A renormalized lower bound for the spin-1 Heisenberg chain with off-diagonal exchange

Each site n ∈ ℤ has a spin Sₙ of length 1 (ħ = 1), and

H = Σₙ [Sₙ·Sₙ₊₁ + 0.25 (SᶻₙSˣₙ₊₁ + SˣₙSᶻₙ₊₁)].

Bound the ground-state energy per site, e, by consistent marginals that a matrix-product tensor compresses.

Bounds are rounded outwards (lower ones down, upper ones up). Gaps come from the printed numbers.

Turning every second spin by π about y makes the summand −SˣₙSˣₙ₊₁ + SʸₙSʸₙ₊₁ − SᶻₙSᶻₙ₊₁ − 0.25 (SᶻₙSˣₙ₊₁ + SˣₙSᶻₙ₊₁), and all below is in that frame. Take the matrix-product state with A(+) = [[1, 2], [2, 3]], A(0) = [[−4, −3], [−3, 2]] and A(−) = [[7, −2], [−2, 0]]. On the entries 11, 12, 22 of a symmetric M, its transfer map M → ΣAMAᵀ is [[66, 0, 17], [0, 12, 0], [17, 0, 13]], with leading eigenvalue (79 + √3965)/2 ≈ 70.98. Contracting with the fixed point [[0.773, 0], [0, 0.227]] (shown rounded) on both sides gives ⟨SˣₙSˣₙ₊₁⟩ = 0.505095, ⟨SʸₙSʸₙ₊₁⟩ = −0.277741, ⟨SᶻₙSᶻₙ₊₁⟩ = 0.537611, ⟨SᶻₙSˣₙ₊₁⟩ = 0.275914 and ⟨SˣₙSᶻₙ₊₁⟩ = 0.275914, so e ≤ −1.4584. Bond dimension χ = 48 gives e ≤ −1.4714. The best product state found has −1.2500, which puts the correlation energy at about 0.2214. Gaps to −1.4714, in brackets below, are fractions of that.

Minimizing the energy over density matrices of a window whose left and right marginals agree gives e ≥ −2.014 on 2 sites (245%), −1.561 on 3 (40%), −1.544 on 4 (33%) and −1.499 on 5 (12%), the last in 9 s.

Beyond four sites, keep only ω = (1⊗W⊗1)ρ(1⊗W⊗1)ᵀ, of side 9χ², where W sends the inner spins to the product of their matrices: ++ → [[5, 8], [8, 13]], +0 → [[−10, 1], [−17, 0]], +− → [[3, −2], [8, −4]], 0+ → [[−10, −17], [1, 0]], 00 → [[25, 6], [6, 13]], 0− → [[−22, 8], [−25, 6]], −+ → [[3, 8], [−2, −4]], −0 → [[−22, −25], [8, 6]], −− → [[53, −14], [−14, 4]], and so on. If R and L multiply in one more spin's matrix on the right and on the left, the next length's ω′ ⪰ 0 has tr_right ω′ = (1⊗R)ω(1⊗R)ᵀ and tr_left ω′ = (L⊗1)ω(L⊗1)ᵀ. The true state meets all these conditions whatever the tensor, so each entry below is a lower bound on e. A column ends when it stalls, closes the gap or grows costly.

sites | side of ρ | the tensor above | a χ = 3 tensor with energy −1.4676
6 | 729 | −1.494 (10%), 0.5 s | −1.493 (9.8%), 2 s
8 | 6561 | −1.488 (7.5%), 0.7 s | −1.484 (5.7%), 5 s
12 | 3¹² | −1.487 (7.0%), 1 s | −1.4813 (4.5%), 12 s
16 | 3¹⁶ | −1.487 (7.0%), 1 s | −1.4811 (4.4%), 17 s

Compression leaves a gap of 0.0097 at best in this table, 2.8 times smaller than the 0.0276 of five full sites. A random χ = 2 tensor gives −1.533 (28%) on 12 sites. Altogether −1.4811 ≤ e ≤ −1.4714. The lower bound comes from the table's entry for 16 sites and χ = 3, and the upper from the state with χ = 48, by separate certificates that are not printed.

uncertified mean, in the turned frame | optimum on 16 sites, χ = 3 | a trial state of large χ
SˣₙSˣₙ₊₁ | 0.5160 | 0.5212
SʸₙSʸₙ₊₁ | −0.3338 | −0.2962
SᶻₙSᶻₙ₊₁ | 0.5160 | 0.5212
SᶻₙSˣₙ₊₁ | 0.2308 | 0.2654
SˣₙSᶻₙ₊₁ | 0.2308 | 0.2654